Second-order bounds on the local spin of Se in BSe⁻

BSe⁻ has a bond of 1.84 Å, with z pointing from B to Se. Ĥ is the Coulomb Hamiltonian of 10 electrons (30 more are frozen) in 8 orbitals: 8σ² 9σ² 4π⁴ 10σ² of Hartree–Fock (RHF) in aug-cc-pVDZ, and the 3 virtual combinations closest to the STO-3G space. Its rounded integrals define a finite-basis problem, not the continuum one. Energies are in Eh, with totals counted from E(RHF) = −2424.499 Eh. The Fock levels are 8σ −0.685 (79% on Se), 9σ −0.319 (60% on Se), 4π −0.151 (86% on Se), 10σ −0.117 (79% on B), 5π 0.413 (86% on B) and 11σ 0.700 (59% on B). Percentages are uncertified weights of orbitals on atoms and, below, of vectors in excitations i → a of the RHF determinant (only the largest are listed).

ψ is the lowest of 328 ¹A₁ states (in C₂v), and A is the local spin of Se, S² of the electrons in its valence atomic orbitals. Operators are projected on these states. Atomic orbitals are the valence STO-3G functions, projected on the active orbitals and Löwdin-orthogonalized. Enclose ⟨A⟩ in ψ with a width quadratic in the error of the trial states φ: configuration interaction truncated by excitation rank. A sharp floor under the second level may be used. Bounds are rounded outwards. Widths are taken from the printed bounds; other table entries, intermediate steps and diagnostics use unrounded values.

As exceptions, shares of the width and ratios quoted in the text come from the printed numbers. The bound s on the sine of φ's angle to ψ is rounded up.

On the ¹A₁ states, verified factorizations give A₋ = 0 ≤ A ≤ A₊ = 3.75. The second ¹A₁ level (90% 4π → 5π), rounded down, is β = 0.208. A verified Cholesky factorization of Ĥ − β plus a rank-one term proves that only ψ lies below it (this step needs the whole matrix, and is not timed below). Let E and a be the means in φ, r = (Ĥ − E)φ, σ = ‖r‖ and f = (A − a)φ. By Temple and Eckart, the sine of φ's angle to ψ is at most s = σ/√(σ² + (β − E)²).

For x ⊥ φ, subtracting [Ĥ, |x⟩⟨φ| − |φ⟩⟨x|] from A leaves ⟨A⟩ unchanged since ψ is an eigenstate (the hypervirial theorem). In φ, the mean becomes a′ = a − 2⟨r, x⟩ and the spread ρ = ‖f − Kx‖, where K is Ĥ − E projected off φ. Splitting ψ along and across φ then puts ⟨A⟩ between a′ ∓ 2sρ + s²(A∓ − a′ ∓ 2σ‖x‖), and solving Kx ≈ f removes the term linear in s.

CISDTQ has E = −0.0538 and σ = 0.01876, so s = 0.01876/√(0.01876² + 0.2618²) ≈ 0.0715. It has a = 0.8820, ‖f‖ = 0.7884 and ⟨r, f⟩ = −0.000242. On f, K has mean 0.86785 and root mean square 0.98053, so the best multiple is x = (0.86785/0.98053²) f = 0.903 f, with ρ = 0.7884×√(1 − (0.86785/0.98053)²) ≈ 0.367. With x minimizing ρ among m vectors f, Kf, …:
m | ms | ρ | ‖x‖ | a′ | 2sρ | lower | upper
0 | – | 0.788 | 0 | 0.8820 | 0.113 | 0.76 | 1.01
1 | 0.4 | 0.367 | 0.712 | 0.8825 | 0.0525 | 0.82 | 0.95
2 | 1 | 0.201 | 1.04 | 0.8825 | 0.0287 | 0.849 | 0.927
4 | 2 | 0.0970 | 1.27 | 0.8825 | 0.0139 | 0.863 | 0.912
8 | 3 | 0.0112 | 1.39 | 0.8827 | 0.00160 | 0.876 | 0.900
16 | 4 | 0.000110 | 1.40 | 0.8827 | 1.58×10⁻⁵ | 0.877 | 0.898

At m = 16 the bounds are 0.8827 − 1.58×10⁻⁵ − 0.00511×(0.883 + 0.052) and 0.8827 + 1.58×10⁻⁵ + 0.00511×(2.867 + 0.052). The two terms in ρ are then 0.15% of the width, against 90% at m = 0. The last x is 58% 4π → 5π, 19% 4π² → 5π² and 5.1% 4π 10σ → 5π 11σ, and its largest contributions to a′ − a are 0.00018 (9σ 4π³ 10σ → 5π³ 11σ²), 0.00011 (4π⁴ 10σ → 5π⁴ 11σ) and 7.7×10⁻⁵ (8σ 4π³ 10σ → 5π³ 11σ²).

Diagonalization gives 0.88268, from which these errors are counted. Each row uses the first m within 15% of its best width (before clipping to A's range), and the last column divides its width by 0.158, the distance from RHF's 0.725 to the uncertified true 0.883 (A₋ or A₊ marks a bound no better than that):
φ | dimension | σ | s | error of a | of the last a′ | width at m = 0 | m used | lower | upper | relative width
RHF | 1 | 0.244 | 0.762 | −0.16 | 0.025 | 3.7 | 2 | A₋ | 3.2 | 20
CISD | 44 | 0.0896 | 0.328 | −0.0066 | −0.00031 | 1.6 | 8 | 0.74 | 1.23 | 3.1
CISDT | 127 | 0.0491 | 0.186 | −0.0076 | 1.1×10⁻⁵ | 0.72 | 8 | 0.84 | 0.99 | 0.95
CISDTQ | 251 | 0.0188 | 0.0715 | −0.00065 | −4.6×10⁻⁶ | 0.25 | 16 | 0.877 | 0.898 | 0.13
CISDTQ5 | 309 | 0.00408 | 0.0156 | −3.7×10⁻⁵ | 2.0×10⁻⁷ | 0.051 | 16 | 0.88246 | 0.88339 | 0.0059

From CISD to CISDTQ5, s falls 21-fold, the plain width 31-fold and the corrected one 530-fold. The RHF value, 0.724615, is first excluded by CISD, and CISDTQ5 proves that correlation in this space raises ⟨A⟩ by 0.15784 to 0.15878.

Changing B–Se from 1.84 Å, with new orbitals, CISDTQ5 gives:
B–Se | RHF | range | s | m | ρ | a′ | lower | upper
1.60 Å | 0.83 | [0, 3.75] | 0.011 | 16 | 4.3×10⁻⁵ | 0.98717 | 0.98706 | 0.98748
2.20 Å | 0.6 | [0, 3.75] | 0.020 | 16 | 0.00026 | 0.7690 | 0.7687 | 0.7702
2.50 Å | 0.51 | [0, 3.75] | 0.017 | 16 | 0.00066 | 0.7114 | 0.7111 | 0.7123
2.90 Å | 0.44 | [0, 3.75] | 0.013 | 16 | 0.0015 | 0.67261 | 0.67247 | 0.67311

So ⟨A⟩ falls at each step from 1.60 Å to 2.90 Å.